When does the tail 1/r⁴ + 4/r⁶ outside a hard core first bind in two dimensions, |m| = 1? Pointwise and averaged bounds

Take H = −∇² − g v(r) (ħ = 1, mass ½) in the continuum in two dimensions, with v(r) = 1/r⁴ + 4/r⁶ outside a hard core at r = 1, where the wavefunction vanishes. Bound states with |m| = 1 appear at g = g₁, g₂, …. Write the radial function at zero energy as f/r, and bound g₁ by iterating from f₀ = 1 − 1/r². Compare the start 1 − 1/r⁴, and the case of |m| = 2.

Bounds are rounded outwards (lower ones down, upper ones up), and Temple's parameter ρ is rounded down. Errors and gaps come from the printed numbers.

Let h = Gf be the bounded solution of −h″ + h′/r = v f with h(1) = 0. G has a positive kernel and eigenvalues 1/gⱼ, so g₁ lies between the extremes of f/Gf for any positive f (Collatz–Wielandt). Put fₙ₊₁ = Gfₙ.

v f₀ = 1/r⁴ + 3/r⁶ − 4/r⁸
f₁ = 1/6 − 1/(8r²) − 1/(8r⁴) + 1/(12r⁶)
f₀/f₁ has an interior minimum just above 5.81 at r ≈ 2.0, and has its maximum, from the slopes, 2/(1/4) = 8 at r = 1.
v f₁ = 1/(6r⁴) + 13/(24r⁶) − 5/(8r⁸) − 5/(12r¹⁰) + 1/(3r¹²)
f₂ = 161/5760 − 1/(48r²) − 13/(576r⁴) + 5/(384r⁶) + 1/(192r⁸) − 1/(360r¹⁰)
f₁/f₂ has an interior minimum just above 5.962 at r ≈ 5.0, and has its maximum, from the slopes, (1/4)/(23/576) = 144/23 ≈ 6.2609 at r = 1.
v f₂ = 161/(5760r⁴) + 131/(1440r⁶) − 61/(576r⁸) − 89/(1152r¹⁰) + 11/(192r¹²) + 13/(720r¹⁴) − 1/(90r¹⁶)
f₃ = 257/55296 − 161/(46080r²) − 131/(34560r⁴) + 61/(27648r⁶) + 89/(92160r⁸) − 11/(23040r¹⁰) − 13/(120960r¹²) + 1/(20160r¹⁴)
f₂/f₃ has its minimum (161/5760)/(257/55296) = 7728/1285 ≈ 6.0140 at r = ∞, and has its maximum, from the slopes, (23/576)/(793/120960) = 4830/793 ≈ 6.0908 at r = 1. Then f₄ is found in the same way, but not written out.

G is symmetric, so aᵢ₊ⱼ = ∫₁^∞ v fᵢ fⱼ dr/r depends only on i + j, and each aₖ/aₖ₊₁ is a Rayleigh quotient above g₁.
a₀ = 1/4 + 1/3 − 7/8 + 2/5 = 13/120 ≈ 0.1083333
a₁ = 1/24 + 1/16 − 7/48 + 1/48 + 1/16 − 1/42 = 1/56 ≈ 0.01785714, a₀/a₁ = 91/15 ≈ 6.066667
a₂ = 4283/1451520 ≈ 0.002950700, a₁/a₂ = 25920/4283 ≈ 6.051833
a₃ = 24925/51093504 ≈ 0.0004878311, a₂/a₃ = 753808/124625 ≈ 6.048610
a₄ ≈ 0.00008066233, a₃/a₄ ≈ 6.047818

Temple's inequality needs a number ρ ≤ g₂. Here Tr G = ∫₁^∞ r v (1 − 1/r²) dr/2 = 7/24 ≈ 0.29167, so g₁ ≤ a₁/a₂ ≤ 6.052 gives g₂ ≥ 1/(7/24 − 1/6.052) ≥ 7.9. With ρ = 7.9, g₁ ≥ (ρaₖ₊₁ − aₖ)/(ρaₖ₊₂ − aₖ₊₁) if the numerator is positive, and k = 0 gives about 0.0327381/0.00545339. The row for fₙ gives the extremes of fₙ₋₁/fₙ, and then Temple's lower and Rayleigh's upper bound from the unrounded moments up to a₂ₙ, each pair with its relative gap.

iterate | least ratio | greatest | gap/g₁ | Temple | Rayleigh | gap/g₁
f₁ | 5.81 | 8.00 | 36% | 6.003 | 6.0519 | 0.81%
f₂ | 5.962 | 6.27 | 5.1% | 6.0452 | 6.04782 | 0.043%
f₃ | 6.014 | 6.091 | 1.3% | 6.04737 | 6.047555 | 0.0031%
f₄ | 6.036 | 6.059 | 0.38% | 6.047521 | 6.0475351 | 0.00023%

A validated node count gives 6.04753340 < g₁ < 6.04753341, and g₂ ≈ 21.82. Measured from the middle of that interval, the last step divided the least ratio's error by 2.9 and Rayleigh's by 13. Knowing g₂ ≥ 21.8 would raise Temple's bound at f₂ to 6.047513, and cut its error from 0.039% to 0.00034%.

Starting instead from f₀ = 1 − 1/r⁴:
v f₀ = 1/r⁴ + 4/r⁶ − 1/r⁸ − 4/r¹⁰
f₁ = 53/240 − 1/(8r²) − 1/(6r⁴) + 1/(48r⁶) + 1/(20r⁸)
f₀/f₁ has its minimum 1/(53/240) = 240/53 ≈ 4.5283 at r = ∞, and has its maximum, from the slopes, 4/(47/120) = 480/47 ≈ 10.213 at r = 1. Indeed f₀ − (240/53)f₁ = z²(1 − z²)(30 + 17z² + 12z⁴)/53 ≥ 0, with z = 1/r.
v f₁ = 53/(240r⁴) + 91/(120r⁶) − 2/(3r⁸) − 31/(48r¹⁰) + 2/(15r¹²) + 1/(5r¹⁴)
f₂ = 15943/403200 − 53/(1920r²) − 91/(2880r⁴) + 1/(72r⁶) + 31/(3840r⁸) − 1/(900r¹⁰) − 1/(840r¹²)
f₁/f₂ has its minimum (53/240)/(15943/403200) = 89040/15943 ≈ 5.5849 at r = ∞, and has its maximum, from the slopes, (47/120)/(397/6720) = 2632/397 ≈ 6.6297 at r = 1. Indeed f₁ − (89040/15943)f₂ = z²(1 − z²)(111600 + 149100z² − 67985z⁴ − 49184z⁶ − 25440z⁸)/3826320 ≥ 0, with z = 1/r.
a₀ = 1/4 + 2/3 − 1/4 − 4/5 + 1/12 + 2/7 = 33/140 ≈ 0.2357143
a₁ = 53/960 + 91/720 − 71/640 − 337/2400 + 1/15 + 29/480 − 1/120 − 1/90 = 1091/28800 ≈ 0.03788194, a₀/a₁ = 47520/7637 ≈ 6.222339
a₂ ≈ 0.0062171357, a₁/a₂ ≈ 6.093151
So a₁/a₂ gives g₁ ≤ 6.094, an error of 0.77% instead of 0.072%, and f₁/f₂ lies between 5.58 and 6.63, a gap of 17% instead of 5.1%.

For |m| = 2, the radial function is f/r², −h″ + 3h′/r = v f with h(1) = 0, and aᵢ₊ⱼ = ∫₁^∞ v fᵢ fⱼ dr/r³. From f₀ = 1 − 1/r²:
v f₀ = 1/r⁴ + 3/r⁶ − 4/r⁸
f₁ = 53/480 − 1/(12r²) − 3/(32r⁴) + 1/(15r⁶)
f₀/f₁ has an interior minimum just above 8.83 at r ≈ 2.2, and has its maximum, from the slopes, 2/(17/120) = 240/17 ≈ 14.118 at r = 1.
v f₁ = 53/(480r⁴) + 43/(120r⁶) − 41/(96r⁸) − 37/(120r¹⁰) + 4/(15r¹²)
f₂ = 1207/100800 − 53/(5760r²) − 43/(3840r⁴) + 41/(5760r⁶) + 37/(11520r⁸) − 1/(525r¹⁰)
f₁/f₂ has its minimum (53/480)/(1207/100800) = 11130/1207 ≈ 9.2212 at r = ∞, and has its maximum, from the slopes, (17/120)/(31/2240) = 952/93 ≈ 10.237 at r = 1. Indeed f₁ − (11130/1207)f₂ = z²(1 − z²)(3510 + 25545z² + 27931z⁴ − 40704z⁶)/2317440 ≥ 0, with z = 1/r.
a₀ = 1/6 + 1/4 − 7/10 + 1/3 = 1/20 = 0.05
a₁ = 53/2880 + 119/3840 − 377/4800 + 19/1920 + 23/560 − 1/60 = 2077/403200 ≈ 0.005151290, a₀/a₁ = 20160/2077 ≈ 9.706307
a₂ = 22159/41472000 ≈ 0.0005343123, a₁/a₂ = 1495440/155113 ≈ 9.640971
a₃ ≈ 0.00005552434, a₂/a₃ ≈ 9.623029
a₄ ≈ 5.773186×10⁻⁶, a₃/a₄ ≈ 9.617625
Tr G² = 1/80 = 0.0125 and g₁ ≤ a₁/a₂ ≤ 9.641 allow ρ = 23.9. Temple's quotient at f₂ is about 0.000792719/0.0000824548, so the moments give 9.6139 ≤ g₁ ≤ 9.6177, while f₁/f₂ lies between 9.22 and 10.24. These gaps are 0.040% and 11% of the node count's g₁ ≈ 9.615.